Lower bounds from smaller clusters, for charges (−1, +2, +2, −1, −1) of masses (2, 1, 1, 1, 1) in a plane

Five point charges move in a continuous plane, with H = Σ pᵢ²/2mᵢ + Σᵢ<ⱼ qᵢqⱼ/rᵢⱼ and ħ = 1. Particles 1 to 5 have charges −1, +2, +2, −1, −1 and masses 2, 1, 1, 1, 1. E is the bottom of the spectrum, at zero total momentum, with identical particles symmetric in space. Labels such as 12 name groups of particles. Bound E by splitting H.

Bounds are rounded outwards (lower ones down, upper ones up). Gaps, and percentages of them, come from the printed numbers.

If H is split into pieces, E is at least the sum of their ground energies. An attraction −g/r with kinetic energy νk²/2, where the momentum k is conjugate to the separation, has the ground energy −2g²/ν. An isolated pair has ν = 1/mᵢ + 1/mⱼ:
attracting pairs | g | ν | energy alone
12, 13 | 2 | 1.5 | −16/3
24, 25, 34, 35 | 2 | 2 | −4

Drop the repulsions (14, 15, 23, 45) and divide each particle's kinetic energy equally among its attractions. Rounded down, the pairs get ν₁₂ = ν₁₃ = 7/12; ν₂₄ = ν₂₅ = ν₃₄ = ν₃₅ = 5/6, so E ≥ −2[2 × 4/(7/12) + 4 × 4/(5/6)] ≥ −65.829. Better, particle 1 gives 0.5 to 12 and 0.5 to 13; 2 gives 0.5 to 12, 0.25 to 24 and 0.25 to 25; 3 gives 0.5 to 13, 0.25 to 34 and 0.25 to 35; 4 gives 0.5 to 24 and 0.5 to 34; 5 gives 0.5 to 25 and 0.5 to 35. Then ν₁₂ = ν₁₃ = ν₂₄ = ν₂₅ = ν₃₄ = ν₃₅ = 0.75, and E ≥ −2[6 × 4/0.75] = −64.000.

At zero total momentum p₁ can be eliminated, and any combination Σcₙpₙ with cⱼ − cᵢ = 1 (and c₁ = 0) is conjugate to the separation of i and j. A semidefinite program picks
k₁₂ = p₂ + 0.34p₃ + 0.499p₄ + 0.499p₅, ν₁₂ = 1.029
k₁₃ = 0.34p₂ + p₃ + 0.499p₄ + 0.499p₅, ν₁₃ = 1.029
k₂₄ = −0.362p₂ + 0.115p₃ + 0.638p₄ − 0.004p₅, ν₂₄ = 1.21
k₂₅ = −0.362p₂ + 0.115p₃ − 0.004p₄ + 0.638p₅, ν₂₅ = 1.21
k₃₄ = 0.115p₂ − 0.362p₃ + 0.638p₄ − 0.004p₅, ν₃₄ = 1.21
k₃₅ = 0.115p₂ − 0.362p₃ − 0.004p₄ + 0.638p₅, ν₃₅ = 1.21
To three decimals, Σνk² is 1.497p₂² + 1.497p₃² + 1.498p₄² + 1.498p₅² + 0.996p₂·p₃ + 0.997p₂·p₄ + 0.997p₂·p₅ + 0.997p₃·p₄ + 0.997p₃·p₅ + p₄·p₅, and twice the kinetic energy is 1.5p₂² + 1.5p₃² + 1.5p₄² + 1.5p₅² + p₂·p₃ + p₂·p₄ + p₂·p₅ + p₃·p₄ + p₃·p₅ + p₄·p₅. Unrounded, the latter minus the former is positive semidefinite. So E ≥ −2[2 × 4/1.029 + 4 × 4/1.21] ≥ −41.996.

A triple can also keep part of a repulsion. Each takes a positive part of the kinetic form, which fixes its three ν (rounded here, with their shares of the isolated values; the rest of each is spent in triples that lack that pair). Its energy is at least inf (hφ)/φ for its Hamiltonian h and any φ > 0 (Barta). Here log φ is a polynomial of 255 terms in compactified distances, and Bernstein expansions verify the infimum. With optimized shares:
123: potential −1.26/r₁₂ − 1.26/r₁₃ + 1.64/r₂₃, with ν₁₂ = 0.7694 (51%), ν₁₃ = 0.7694 (51%), ν₂₃ = 0.2336 (12%). Its pair 12 alone would have −4.127, and the triple is above −4.2188.
124 (and likewise 125, 134, 135): potential −0.37/r₁₂ − 0.54/r₂₄ + 0.5/r₁₄, with ν₁₂ = 0.2664 (18%), ν₂₄ = 0.4514 (23%), ν₁₄ = 0.0636 (4.2%). Its pair 24 alone would have −1.292, and the triple is above −1.3636.
245 (and likewise 345): potential −0.4/r₂₄ − 0.4/r₂₅ + 0.5/r₄₅, with ν₂₄ = 0.3158 (16%), ν₂₅ = 0.3158 (16%), ν₄₅ = 0.0497 (2.5%). Its pair 24 alone would have −1.013, and the triple is above −1.0880.
234 (and likewise 235): potential −1.06/r₂₄ − 1.06/r₃₄ + 1.18/r₂₃, with ν₂₄ = 0.9038 (45%), ν₃₄ = 0.9038 (45%), ν₂₃ = 0.1031 (5.2%). Its pair 24 alone would have −2.486, and the triple is above −2.9136.
So E ≥ −4.2188 − 4 × 1.3636 − 2 × 1.0880 − 2 × 2.9136 ≥ −17.677.

From above, 300 correlated Gaussians give E ≤ −13.059, in ball arithmetic. Relative to that energy:
pieces | E ≥ | gap | seconds
pairs, equal shares | −65.829 | 404% | –
pairs, tuned shares | −64.000 | 390% | –
pairs, mixed momenta | −41.996 | 222% | 0.02
triples | −17.677 | 35% | 180
Thus −17.677 ≤ E ≤ −13.059, from the row for triples. Triples close 84% of the gap that pairs leave.

The rest is uncertified. The triples' own trial energies add up to −17.472, so up to about 4.4% of their gap comes from bounding them, and the rest from the splitting. With the repulsions dropped, the best triples would give about −40.2. In the Gaussian state the repulsion is 4.62 (14, 15), 7.16 (23) and 2.08 (45), or 48% of the pairs' gap of 28.937. Each triple's mean in that state exceeds its bound. The last column is the loss, relative to |E|, of the best splitting without that triple and its copies.
triple | mean | excess, over all copies | loss without it
123 | −3.6163 | 0.6025 | 13%
124 (×4) | −0.8618 | 2.0072 | 33%
245 (×2) | −0.5980 | 0.9800 | 12%
234 (×2) | −2.4000 | 1.0272 | 37%

The relaxations' optimal ⟨1/r⟩, beside the Gaussian state's:
pairs | coupling | pairs' optimum | triples' optimum | Gaussians
12, 13 | −2 | 7.77 | 4.3 | 3.81
14, 15 | +1 | dropped | 1.7 | 2.31
23 | +4 | dropped | 1.5 | 1.79
24, 25, 34, 35 | −2 | 6.61 | 3.6 | 3.09
45 | +1 | dropped | 1.4 | 2.08